Moment hierarchy for a compass–Heisenberg-type model on the square-kagome lattice, K = (−1, −1, −1), J = −0.3

Spins 1/2 with Pauli matrices σ = (X, Y, Z) sit on the infinite square-kagome lattice (corner-sharing triangles around squares and octagons). Its 2D cell has six sites (A1, A2, B1 to B4), and B3(0,1) is B3 shifted by (0,1) cells. Each cell's twelve bonds form three symmetry classes:
class 1, K₁ = −1: x-bonds A1–B2, A1–B3(0,1), A2–B1(1,0), A2–B4 (making three-site paths)
class 2, K₂ = −1: y-bonds A1–B1, A1–B4(0,1); z-bonds A2–B2, A2–B3(1,0) (making three-site paths)
class 3, K₃ = −1: y-bonds B1–B3, B2–B4; z-bonds B1–B2, B3–B4 (making squares)
H = Σ K σᵞᵢσᵞⱼ + J Σ σᵢ·σⱼ counts each bond once, with J = −0.3. Here γ is the bond's own axis. Bound the ground-state energy per site, e.

Bounds and proved ranges are rounded outwards (lower ends down, upper ends up), and a tiny safety margin can shift even round values. Gaps and percentages come from the printed numbers.

Let k₁, k₂, k₃ be the means of ⟨σᵞσᵞ⟩ over each class and c₁, c₂, c₃ those of ⟨σ·σ⟩ over each class. Then e = −(2/3)k₁ − (2/3)k₂ − (2/3)k₃ − 0.2 c₁ − 0.2 c₂ − 0.2 c₃. A symmetry that permutes the bonds' axes permutes X, Y and Z with them, by a rotation that includes time reversal if the permutation is odd. One bond is diagonal in Bell states, with levels 1.9, 0.7, −1.3, −1.3. Term by term, e ≥ −2 × 1.3 = −2.6000.

Any state bounds e from above. These repeat a unit along the given cell vectors, perhaps with commuting or disjoint gates on top, so that interval arithmetic can evaluate them on the infinite lattice.
optimized unit | repeated by | e ≤
six unentangled spins | (1,0) (0,1) | −1.3723
six spins with 12 commuting gates exp(−iθSᶻSᶻ), one a bond, in local axes | (1,0) (0,1) | −1.4597
one 12-site cluster | (1,1) (1,−1) | −1.4380
one 12-site cluster joined by two 4-site gates | (1,1) (1,−1) | −1.4664

The matrix ⟨P†Q⟩ over any list of operators is positive semidefinite in every state. A ground state averaged over symmetries keeps its energy, so entries can be equated under translations and 4 point operations, and many vanish or coincide by spin symmetries and time reversal. Optimizing over the remaining entries, or moments, is a semidefinite program, whose dual certificate is verified in interval arithmetic. Lists are centred on A1 and B1, with 1 included, and reach is the sum of an operator's sites' distances from the centre, in bonds. For example, with A1, B2, B1, B3(0,1) as sites 0 to 3, the matrix's real part includes
P \ Q | X₀ | X₁ | X₂ | iZ₀Y₂ | iZ₀Y₃
X₀ | 1 | k₁ | ⟨X₀X₂⟩ | k₂ | ⟨Y₀Y₃⟩
X₁ | k₁ | 1 | ⟨X₁X₂⟩ | 0 | 0
X₂ | ⟨X₀X₂⟩ | ⟨X₁X₂⟩ | 1 | −⟨Z₀Z₂⟩ | 0
iZ₀Y₂ | k₂ | 0 | −⟨Z₀Z₂⟩ | 1 | ⟨Y₂Y₃⟩
iZ₀Y₃ | ⟨Y₀Y₃⟩ | 0 | 0 | ⟨Y₂Y₃⟩ | 1

rung | operators added (how many at each centre) | moments | e ≥ | relative gap to −1.4664 | seconds
1 | X, Y, Z to reach 1 (15+15); H's own bond strings to reach 1 (12+12) | 30 | −1.6454 | 12% | <0.1
2 | X, Y, Z to reach 2 (39+36); H's own bond strings to reach 2 (18+18) | 174 | −1.5791 | 7.7% | <0.1
3 | other Pauli strings on bonds to reach 2 (36+36) | 267 | −1.5731 | 7.3% | 0.1
4 | products of spins two steps apart to reach 2 (108+99) | 1137 | −1.5453 | 5.4% | 0.7
5 | three-spin products to reach 2 (162+162) | 1137 | −1.5143 | 3.3% | 0.8
6 | H's own bond strings to reach 4 (60+54); other Pauli strings on bonds to reach 4 (120+108); products of spins two steps apart to reach 3 (180+189); three-spin products to reach 3 (378+378) | 5982 | −1.4892 | 1.6% | 47
Three-spin products live on connected triples.

Starting from rung 5's −1.5143, each group of operators is either dropped or extended by one shell, and the extensions' gains were used to choose rung 6:
operators | e ≥ if dropped | next reach (how many) | moments | e ≥ if extended
X, Y, Z | −1.5143 | 3 (69+72) | 2991 | −1.5136
H's own bond strings | −1.5143 | 3 (42+42) | 1713 | −1.5084
other Pauli strings on bonds | −1.5143 | 3 (84+84) | 1911 | −1.5036
products of spins two steps apart | −1.5226 | 3 (180+189) | 2538 | −1.5050
three-spin products | −1.5453 | 3 (378+378) | 2487 | −1.4961
Dropping three-spin products costs most, 0.031 or 65% of that rung's gap. Of the extensions that were run, that of three-spin products gains most, 0.0182 or 38% of that rung's gap. Adding other Pauli strings on bonds gained 0.006 at first, but none of that is lost by dropping them now.

Rung 6 raises the −2.6000 found by hand to −1.4892, with a separate certificate that isn't printed. So −1.4892 ≤ e ≤ −1.4664, which is 0.0941 to 0.1169 below the unentangled state's −1.3723. Diagonalizing 12 sites with periods (1,1) (1,−1) gives an uncertified −1.4697. Minimizing and maximizing a mean under rung 5 and e ≤ −1.4664 bounds it too.
symmetry-averaged mean | rung 6, uncertified | best trial state | proved range
k₁ | 0.370 | 0.220 | 0.094 to 0.849
k₂ | 0.643 | 0.702 | 0.271 to 0.816
k₃ | 0.465 | 0.502 | not run
c₁ | 0.822 | 0.840 | not run
c₂ | 0.829 | 0.848 | not run
c₃ | 0.871 | 0.896 | 0.552 to 0.993

At other values of J, rung 5 and a state with commuting gates, its repeating unit and angles chosen afresh for each row, give these bounds, beside some of the rung's uncertified means:
J | e ≥ | e ≤ | relative gap | c₁ | c₂ | c₃
−0.9 | −2.6010 | −2.5699 | 1.2% | 0.94 | 0.95 | 0.95
−0.7 | −2.2259 | −2.1893 | 1.7% | 0.92 | 0.93 | 0.93
−0.5 | −1.8612 | −1.8171 | 2.4% | 0.89 | 0.89 | 0.90
−0.1 | −1.2018 | −1.1300 | 6.4% | 0.72 | 0.69 | 0.71
0.1 | −0.9903 | −0.9302 | 6.5% | 0.21 | 0.58 | 0.18
0.5 | −1.0001 | −0.9999 | 0.020% | −0.33 | −0.33 | −0.33